Weighted clusters for the spin-1/2 ring-exchange model on a partly diamond-decorated Union Jack lattice, J = (1, 1, 1, 0.5), K = 1

Spins 1/2 sit on the infinite Union Jack lattice with each bond of one kind replaced by a bonded pair of sites, each joined to both its ends. Its 2D cell has ten sites (A, B, C1 to C8), and A(1,0) is A shifted by (1,0) cells. Each cell's 22 bonds form four symmetry classes:
class 1, J₁ = 1: A–A(1,0), A–A(0,1) (original bonds, making a connected net)
class 2, J₂ = 1: A–C1, A–C2, A–C3, A–C4, A–C5, A–C6, A–C7, A–C8 (making eight-arm stars)
class 3, J₃ = 1: B–C1(0,−1), B–C2, B–C3(1,−1), B–C4, B–C5(0,−1), B–C6(1,−1), B–C7(1,0), B–C8(1,0) (making eight-arm stars)
class 4, J₄ = 0.5: C1–C5, C2–C4, C3–C6, C7–C8 (making dimers)
H = Σ J Sᵢ·Sⱼ + K Σ R counts each bond once, with K = 1 and ħ = 1. Each cell has a term R on the ring A–A(0,1)–A(1,1)–A(1,0). It is the cyclic permutation of the four spins plus its inverse. Bound the ground-state energy per site, e.

Bounds are rounded outwards (lower ones down, upper ones up). Unless stated otherwise, gaps and percentages come from the printed numbers.

Let c₁, c₂, c₃, c₄ be the means of ⟨S·S⟩ over each class and r that of ⟨R⟩ over the rings. Then e = 0.2 c₁ + 0.8 c₂ + 0.8 c₃ + 0.2 c₄ + 0.1 r. One bond has S·S = −3/4, 1/4 at total spin 0, 1, with levels −0.75, 0.25 in classes 1, 2 and 3; −0.375, 0.125 in class 4. R lies between −2 and 2. Term by term, e ≥ −(9/5) × 0.75 − (2/5) × 0.375 − (1/10) × 2 = −1.7000.

Any state bounds e from above. These repeat a unit along the given cell vectors, perhaps with commuting or disjoint gates on top, so that interval arithmetic can evaluate them on the infinite lattice.
optimized unit | repeated by | e ≤
20 unentangled spins | (1,1) (1,−1) | −0.3136
one 16-site and two 2-site clusters | (1,1) (1,−1) | −0.3685
one 16-site and two 2-site clusters joined by three 4-site gates | (1,1) (1,−1) | −0.3915

For Anderson's cluster bound, spread one cell's total couplings, 2 for c₁, 8 for c₂, 8 for c₃, 2 for c₄ and 1 for r, over the matching terms in a cluster, to make an operator W. Averaged over its symmetry copies, ⟨W⟩ = 10e in the ground state, so e ≥ λ/10 for its lowest eigenvalue λ. The weights can be tuned, and other terms added with weights that cancel over equivalent places, since neither changes that average. These are five of 35 clusters tried with tuned weights, each the best trade-off of bound and simplicity in its size range, except IV, picked as a weaker contrast:
I, a pentagon with four of its 24 neighbours: A, C2, B, C1(0,−1), A(0,−1), C4, C5(0,−1), A(1,0), A(1,−1)
II, a triangle with five of its seven neighbours and three further sites: C1, C5, B(0,1), A, A(1,0), A(0,1), A(1,1), C2(0,1), C3(1,0), C4(0,1), C6(1,0)
III, a pentagon with eight of its 24 neighbours: A, C2, B, C1(0,−1), A(0,−1), C4, C5(0,−1), A(1,0), A(1,−1), C8(1,0), C6(1,−1), A(−1,0), A(−1,−1)
IV, B with its eight neighbours and four further sites: B, C2, C4, C1(0,−1), C5(0,−1), C7(1,0), C8(1,0), C3(1,−1), C6(1,−1), A, A(1,0), A(0,−1), A(1,−1)
V, a pentagon with ten of its 24 neighbours: A, C2, B, C1(0,−1), A(0,−1), C4, C5(0,−1), A(1,0), A(1,−1), C8(1,0), C6(1,−1), C7(1,0), C3(1,−1), A(−1,0), A(−1,−1)

The table has certified lower bounds on e, with the number of free weights in brackets. The gap is from a row's best bound to the best trial state's energy, relative to 0.4165, that state's depth below the infinite-temperature energy 0.025.
cluster | sites | bonds by class | equal weights | tuned weights | added pair terms | added four-site terms | gap | seconds
I | 9 | 4+4+4+2 | −0.7710 | −0.6917 (2) | −0.6880 (4) | −0.6878 (27) | 71% | 0.2
II | 11 | 4+6+6+3 | −0.6751 | −0.6426 (4) | −0.6317 (10) | −0.6092 (117) | 52% | 13
III | 13 | 7+6+6+2 | −0.6799 | −0.5997 (9) | −0.5921 (24) | not run | 48% | 2
IV | 13 | 4+8+8+4 | −0.6083 | none free | none free | none free | 52% | 0.2
V | 15 | 7+8+8+4 | −0.6207 | −0.5782 (8) | −0.5725 (18) | not run | 43% | 10
On V, tuned weights close 19% of the gap from −0.6207 and added pair terms 2.5%.

Number the sites of V from 1 to 15. Each row's terms share its weight evenly.
for | terms | equal weight | mean in a ground state of that W | tuned weight
c₁ | 1–5 | 2/7 | −0.010 | 0.676
c₁ | 1–8, 5–9 | 4/7 | −0.044 | 0.887
c₁ | 1–14, 5–15 | 4/7 | −0.152 | 0.633
c₁ | 8–9 | 2/7 | −0.086 | −0.089
c₁ | 14–15 | 2/7 | −0.596 | −0.107
c₂ | 1–2, 1–6, 4–5, 5–7 | 4 | −0.407 | 5.977
c₂ | 8–10, 8–12, 9–11, 9–13 | 4 | −0.473 | 2.023
c₃ | 2–3, 3–4, 3–6, 3–7 | 4 | −0.282 | 4.129
c₃ | 3–10, 3–11, 3–12, 3–13 | 4 | −0.236 | 3.871
c₄ | 2–6, 4–7 | 1 | 0.250 | 1.332
c₄ | 10–12, 11–13 | 1 | 0.250 | 0.668
r | 5–1–8–9 | 0.5 | −0.213 | 0.658
r | 15–14–1–5 | 0.5 | −1.400 | 0.342
Equal weights let r be −1.400 on 15–14–1–5 but −0.213 on the equivalent 5–1–8–9. Tuning gives these two terms the weights 0.34 and 0.66, and both means become −0.715 in a mixture of the tuned W's lowest states. For total Sᶻ = 1/2, 3/2, 5/2, 7/2, 9/2, W's lowest levels are −5.7811, −5.7811, −5.7810, −5.7809, −4.8524, and no other sector goes below the least of them. With these rounded weights, interval Cholesky factorization proves W ≥ −5.7812, so e ≥ −0.5782.

That optimum still tells apart operators that the lattice makes equivalent. Added terms equalize the sets (a), (b) and (c) in turn, each the best of up to four tried, using six of the ten further free weights.
set | added terms | mean just before its turn | weight
(a) | S·S on 1–9, 5–8 | 0.078 | 0.8
(a) | S·S on 1–15, 5–14 | −0.035 | −0.8
(b) | S·S on 1–4, 1–7, 2–5, 5–6 | −0.013 | −0.87
(b) | S·S on 1–10, 1–12, 5–11, 5–13 | −0.003 | 0.38
(b) | S·S on 2–8, 4–9, 6–8, 7–9 | 0.016 | 0.7
(b) | S·S on 8–11, 8–13, 9–10, 9–12 | −0.020 | −0.21
(c) | S·S on 2–4, 6–7 | 0.065 | −0.39
(c) | S·S on 2–10, 4–11, 6–12, 7–13 | 0.075 | 0.24
(c) | S·S on 10–11, 12–13 | 0.081 | 0.15
The 13 earlier weights are now 0.43, 1.98, 0.04, 0, −0.45, 6.47, 1.53, 4.07, 3.93, 1.43, 0.57, 0.53, 0.47. With this rounding, W ≥ −5.7277, so e ≥ −0.5728, a gain of 0.0054. With unrounded weights, the three steps bring 75%, 21% and 4% of the gain. The table's −0.5725 comes from a separate certificate, with all 18 free weights tuned to seven decimals.

The best lower bound is the table's entry for V with added pair terms, whose certificate isn't printed. So −0.5725 ≤ e ≤ −0.3915, which is 0.0779 to 0.2589 below the unentangled state's −0.3136.
uncertified mean | optimum of cluster V | best trial state | difference × coefficient in e
c₁ | −0.1179 | −0.1585 | −0.0081
c₂ | −0.4121 | −0.2381 | 0.1392
c₃ | −0.2491 | −0.2709 | −0.0174
c₄ | 0.2500 | 0.2478 | −0.0004
r | −0.6980 | −0.0222 | 0.0676
The last column adds up to 0.1809, which differs from cluster V's gap of 0.1810 owing to rounding.

Retuning cluster III, without added terms, at other values of K gives these bounds, beside some of its uncertified means:
K | e ≥ | r
0.25 | −0.5700 | −0.03
0.5 | −0.5738 | −0.27
0.75 | −0.5836 | −0.52
1.25 | −0.6234 | −1.09
1.5 | −0.6532 | −1.28
2 | −0.7260 | −1.59